Metropolis dynamics of binary sequences without 111

Each site of an infinite chain holds 0 or 1. There may be no string 111. A configuration's weight has a factor 1/2 for each 1. Each site flips at the rate min(1, new weight/old weight). Bound the generator's gap Δ in equilibrium.

All bounds are rounded outwards (lower ones down, upper ones up). The percentage width comes from the printed bounds, as does the percentage after “at least”, which is rounded down.

Minus the generator is H = Σhᵢ, where hᵢ flips site i (the dot), and is a projector times the sum g of its two rates:
context | 0 → 1 | 1 → 0 | g
00·00 00·01 00·10 01·00 01·01 10·00 10·01 10·10 | 1/2 | 1 | 3/2
Elsewhere its value is forced.
The moves connect all fillings of 2 or more sites, so only constants are invariant.

Path coupling gives Δ ≥ κ if a one-site difference between two copies always heals faster, by κ, than it spreads. It spreads to a neighbour at the difference of that neighbour's two flip rates. The worst contexts, one for each net rate:
context | healing rate | spreading rates at offsets −2,−1,1,2 | net
0000·0000 | 3/2 | 0, 0, 0, 0 | 3/2
0000·0100 | 3/2 | 0, 0, 1/2, 0 | 1
0000·1000 | 3/2 | 0, 1/2, 0, 1/2 | 1/2
So Δ ≥ 1/2. Taking each rate at its worst over all contexts, as Dobrushin does, leaves 3/2 − 1/2 − 1/2 − 1/2 − 1/2, which fails.

On 2 free sites (in parentheses) between fixed ones, the nonzero blocks of H are
00(00,01,10,11)00 (and 3 more with this spectrum): [[2,−1,−1,0], [−2,3,0,−1], [−2,0,3,−1], [0,−2,−2,4]]/2, eigenvalues 0, 3/2 (×2), 3
00(00,01,10)10 (and 4 more with this spectrum): [[2,−1,−1], [−2,2,0], [−2,0,2]]/2, eigenvalues 0, 1, 2
00(00,10)11 (and 5 more with this spectrum): [[1,−1], [−2,2]]/2, eigenvalues 0, 3/2

On 3 free sites, the slowest blocks of H are
00(000,001,010,011,100,101,110)00 (and 3 more with this spectrum): [[3,−1,−1,0,−1,0,0], [−2,4,0,−1,0,−1,0], [−2,0,4,−1,0,0,−1], [0,−2,−2,4,0,0,0], [−2,0,0,0,4,−1,−1], [0,−2,0,0,−2,4,0], [0,0,−2,0,−2,0,4]]/2, characteristic polynomial x(2x² − 8x + 7)²(2x² − 11x + 13), eigenvalues 0, (4 − √2)/2 (×2), (11 − √17)/4, (4 + √2)/2 (×2), (11 + √17)/4
00(000,001,010,100,101,110)10 (and 3 more with this spectrum): [[3,−1,−1,−1,0,0], [−2,3,0,0,−1,0], [−2,0,3,0,0,−1], [−2,0,0,4,−1,−1], [0,−2,0,−2,4,0], [0,0,−2,−2,0,4]]/2, eigenvalues 0, 1, 3/2, 2, 5/2, …
01(000,001,010,100,101)10: [[3,−1,−1,−1,0], [−2,3,0,0,−1], [−2,0,2,0,0], [−2,0,0,3,−1], [0,−2,0,−2,4]]/2, characteristic polynomial x(2x − 3)(x − 2)(4x² − 16x + 11), eigenvalues 0, (4 − √5)/2, 3/2, 2, (4 + √5)/2
01(000,010,100)11 (and 1 more with this spectrum): [[2,−1,−1], [−2,2,0], [−2,0,2]]/2, eigenvalues 0, 1, 2

A short certificate, checked exactly, is M = 0.5{h₁,h₂} + 0.5{h₂,h₃} + {h₁,h₃} + ΣᵢΣ_P aᵢ(P) g(P) Pᵢ ≥ 0, where h = Σg(P) P, with one projector P for each context:
context | g | a₁, a₂, a₃ | g − Σa
00·00 | 3/2 | 0.2, 0.19, 0.19 | 0.92
00·01 | 3/2 | 0, 0.45, 0.13 | 0.92
00·10 | 3/2 | 0.33, 0.01, 0.24 | 0.92
01·00 | 3/2 | 0.25, 0.01, 0.32 | 0.92
01·01 | 3/2 | 0.2, 0, 0.38 | 0.92
10·00 | 3/2 | 0.12, 0.44, 0.02 | 0.92
10·01 | 3/2 | 0.1, 0.4, 0.08 | 0.92
10·10 | 3/2 | 0.36, 0, 0.22 | 0.92
The anticommutators have total weight 1 at each distance up to 2, as in H², and farther terms commute and have products ≥ 0. So the translates of M add up to at most H² − 0.92H, and Δ ≥ 0.92.

The transfer matrix on 00, 01, 10, 11 is [[2,1,0,0], [0,0,2,1], [2,1,0,0], [0,0,2,0]]/2. From x(4x³ − 4x² − 2x − 1) = 0 its top eigenvalue is 1.460, with left vector (1, 0.5000, 0.4598, 0.1713) and right (1, 0.9196, 1, 0.6850). Unrounded, these give P(000) = 0.336, P(001) = 0.155, P(010) = 0.168, P(011) = 0.0576, P(100) = 0.155, P(101) = 0.0711, P(110) = 0.0576, which add up to 1 before rounding.

Upper bounds. A test function Σₓe^(ikx)uₓ gives Δ ≤ f/S, its Dirichlet form over its variance, per site. Below, [w] is 1 where the string w occurs and 0 elsewhere. For u = [0] at k = 2π/3, f sums probability × rate × |change|² over one direction of each move that contributes: (1→0) 0.283 × 1 × 1. S is the Fourier sum of the covariances at all distances, and both come from unrounded values. The best few distinct bounds from each length of string, with k the best multiple of π/2 or π/3 for each u:
u | mean | covariance at distance 0, 1, … | k | S | f | Δ ≤
[0] | 0.717 | 0.203, −0.0227, −0.00917 | 2π/3 | 0.245 | 0.283 | 1.16
[00] | 0.491 | 0.250, 0.0953, −0.0106 | π/2 | 0.276 | 0.451 | 1.64
[01] | 0.226 | 0.175, −0.0510, 0.00201 | π | 0.2712 | 0.3985 | 1.47
[010] | 0.168 | 0.140, −0.0283, 0.0112 | π | 0.220 | 0.283 | 1.29
[011] | 0.0576 | 0.0543, −0.00332, −0.00332 | 2π/3 | 0.0638 | 0.115 | 1.81
[0110] | 0.0576 | 0.0543, −0.00332, −0.00332, 0.00131 | 2π/3 | 0.0638 | 0.115 | 1.81
Optimizing u on 3, 4, 5, 7, 9 sites (3, 6, 11, 37, 125 parameters, 0.1 s) gives Δ ≤ 1.0779, 1.06844, 1.06836, 1.06834, 1.06834 at k = 11π/16.

Lower bounds. Let εₘ be the least nonzero level of m consecutive terms with the worst fixed boundary. Terms more than 2 apart commute, so their products are ≥ 0, and ‖h‖ ≤ 3/2. Squaring the block and adding its translates, as Knabe did, then gives Δ ≥ (mεₘ − 2² × 3/2)/(m − 2). Gosset and Mozgunov's weights j(m + 1 − j) on the terms give (275/252)(ε₉ − 369/550) at m = 9. More flexibly, a semidefinite program makes Σᵢⱼhᵢhⱼ/(m − |i − j|) − γΣhᵢ/m + Y⊗1 − 1⊗Y ≥ 0 on the block, where Y acts on the excited states of m − 1 terms, within each class of strings that they connect. Over all translates Y cancels and only distant products are missing, so H² ≥ γH and Δ ≥ γ.
m | largest matrix | εₘ ≥ | that boundary | Knabe | Gosset–Mozgunov | unknowns in Y | γ | seconds
3 | 7 | 0.8819 | 01…10 | none | none | 45 | 0.957 | 0.05
4 | 13 | 0.9743 | 00…10 | none | none | 185 | 1.0641 | 0.07
5 | 24 | 0.9450 | 01…10 | none | none | 688 | 1.06782 | 0.2
6 | 44 | 0.9511 | 01…10 | none | none | 2443 | 1.06820 | 3
7 | 81 | 0.9723 | 01…10 | 0.161 | 0.00436 | – | not run | 0.02
8 | 149 | 0.9660 | 01…10 | 0.288 | 0.190 | – | not run | 0.08
9 | 274 | 0.9669 | 01…10 | 0.386 | 0.323 | – | not run | 0.3

What mattered at m = 5. Each version of that inequality is limited by a worst block state (uncertified), whose products at distance 0, 1, … add up to about the best γ, in units of its energy. With Y = 0 it has 20, 29, 1, 29, 20% (100% in all before rounding) of its energy on successive terms, whereas Y forces equal shares.
version | % of its energy in the leading contexts | products by distance | γ
Y = 0 | 01·01: 17.4, 10·10: 17.4, 00·10: 14.0, 01·00: 14.0, the rest: 37.2 | 1.500, −0.599, −0.128, 0.007, ≈0 | 0.779
no products beyond distance 2 | 00·10: 18, 01·00: 18, 00·00: 16, 00·01: 11, the rest: 37 | 1.500, −0.282, −0.214 | 1.004
full | 00·10: 18, 01·00: 18, 00·00: 17, 00·01: 11, the rest: 36 | 1.500, −0.276, −0.172, 0.015, 0.0002 | 1.06782

So 1.06820 ≤ Δ ≤ 1.06834, a width of 0.013% of the upper bound. The level ε₉ ≤ 0.9670, with 19.4, 24.1, 1.4, 2.7, 4.8, 2.7, 1.4, 24.1, 19.4% of its energy on successive terms, lies at least 9.4% below Δ: the ends put it inside the bulk gap.